Casimir bounds for spins 2 on a three-armed dendrimer

All 10 sites have spin s = 2. H = Σ J Sᵢ·Sⱼ over 9 bonds:
J = 1 on 1–2, 1–3, 1–4, 2–5, 2–6, 3–7, 3–8, 4–9, 4–10
Bound E₀, the lowest of its 9,765,625 energies, by splitting H into solvable pieces.

Bounds are rounded outwards (lower ones down, upper ones up). Gaps, the slack and its shares come from the printed numbers.

If H is a sum of pieces, E₀ is at least the sum of their lowest eigenvalues. S(A) sums the spins on the sites A, so S(A)² = Σ s(s+1) + 2Σ Sᵢ·Sⱼ. Two such spins of sizes a and b, coupled to c (written a ⊗ b → c), have S(A)·S(B) = [c(c+1) − a(a+1) − b(b+1)]/2. Images are under the 48 symmetries generated by (9 10), (7 8), (3 4)(7 9)(8 10), (5 6) and (2 3)(5 7)(6 8).

Minimizing each bond, E₀ ≥ −9×2×(2 + 1) = −54. That would need S₁·S(2,3,4) = −3×6 = −18, below its minimum −14.

A star is a site with some of its neighbours. A linear program shares the couplings among stars:
  S₂·S(1,5,6) ≥ −2×(6 + 1) = −14; likewise S₃·S(1,7,8) and S₄·S(1,9,10)
So E₀ ≥ −3×14 = −42.

Any state's mean energy bounds E₀ from above. A collinear state with 2, 3, 4 down satisfies every bond and gives −9×4 = −36. In a coupled state Sᵢ acts as gᵢS(A) (projection theorem), with g = 1 at first. Joining A to B adds the energy K times the product S(A)·S(B), where K = Σ J gᵢgⱼ over the bonds between them:
  Align S(1,7,8) to 6: g = 1/3.
  Align S(5,6) to 4: g = 1/2.
  Align S(9,10) to 4: g = 1/2.
  S(1,7,8) with S₃, 6 ⊗ 2 → 4: product (20 − 42 − 6)/2 = −14, K = 3×1×(1/3) = 1, energy −14; g scales by (42 − 14)/20 = 7/5 and −2/5.
  S(1,3,7,8) with S(9,10), 4 ⊗ 4 → 8: product (72 − 20 − 20)/2 = 16, K = 0, energy 0; g scales by 1/2 and 1/2.
  S(1,3,7,8,9,10) with S₄, 8 ⊗ 2 → 6: product (42 − 72 − 6)/2 = −18, K = 1×(7/30) + 2×1×(1/4) = 11/15, energy −13.2; g scales by (72 − 18)/42 = 9/7 and −2/7.
  S(1,3,4,7,8,9,10) with S(5,6), 6 ⊗ 4 → 10: product (110 − 42 − 20)/2 = 24, K = 0, energy 0; g scales by (42 + 24)/110 = 3/5 and 2/5.
  S(1,3…10) with S₂, 10 ⊗ 2 → 8: product (72 − 110 − 6)/2 = −22, K = 1×(9/50) + 2×1×(1/5) = 0.58, energy −12.76.
So E₀ ≤ −14 − 13.2 − 12.76 = −39.96, with S = 8.

method | certified E₀ | relative gap to −41.323
9 bonds | ≥ −54.000 | 31%
+ 16 stars | ≥ −42.000 | 1.6%
+ mixtures of S(A)², S(B)², S(A)·S(B) (0.1 s) | ≥ −42.000 | 1.6%
SDP, ⟨O†O⟩ ≥ 0 for O linear in the spins (7 moments, <0.1 s) | ≥ −54.001 | 31%
SDP, O quadratic (86 moments, <0.1 s) | ≥ −41.384 | 0.15%
collinear | ≤ −36.000 | 13%
coupled | ≤ −39.960 | 3.3%
matrix-product state (80 multiplets kept, S = 8, 1 s) | ≤ −41.323 | 0

Uncertified ⟨Sᵢ·Sⱼ⟩, averaged over images, in the matrix-product state (coupled state in brackets): −4.24 (−4.28) on 1–2, −4.76 (−4.52) on 2–5. The last split's slack, −41.323 + 42 = 0.677, divides among its pieces by how far their means in that state (from unrounded correlations) exceed their minima:
piece | mean | minimum | share with images
S₂·S(1,5,6) | −13.7745 | −14 | 100%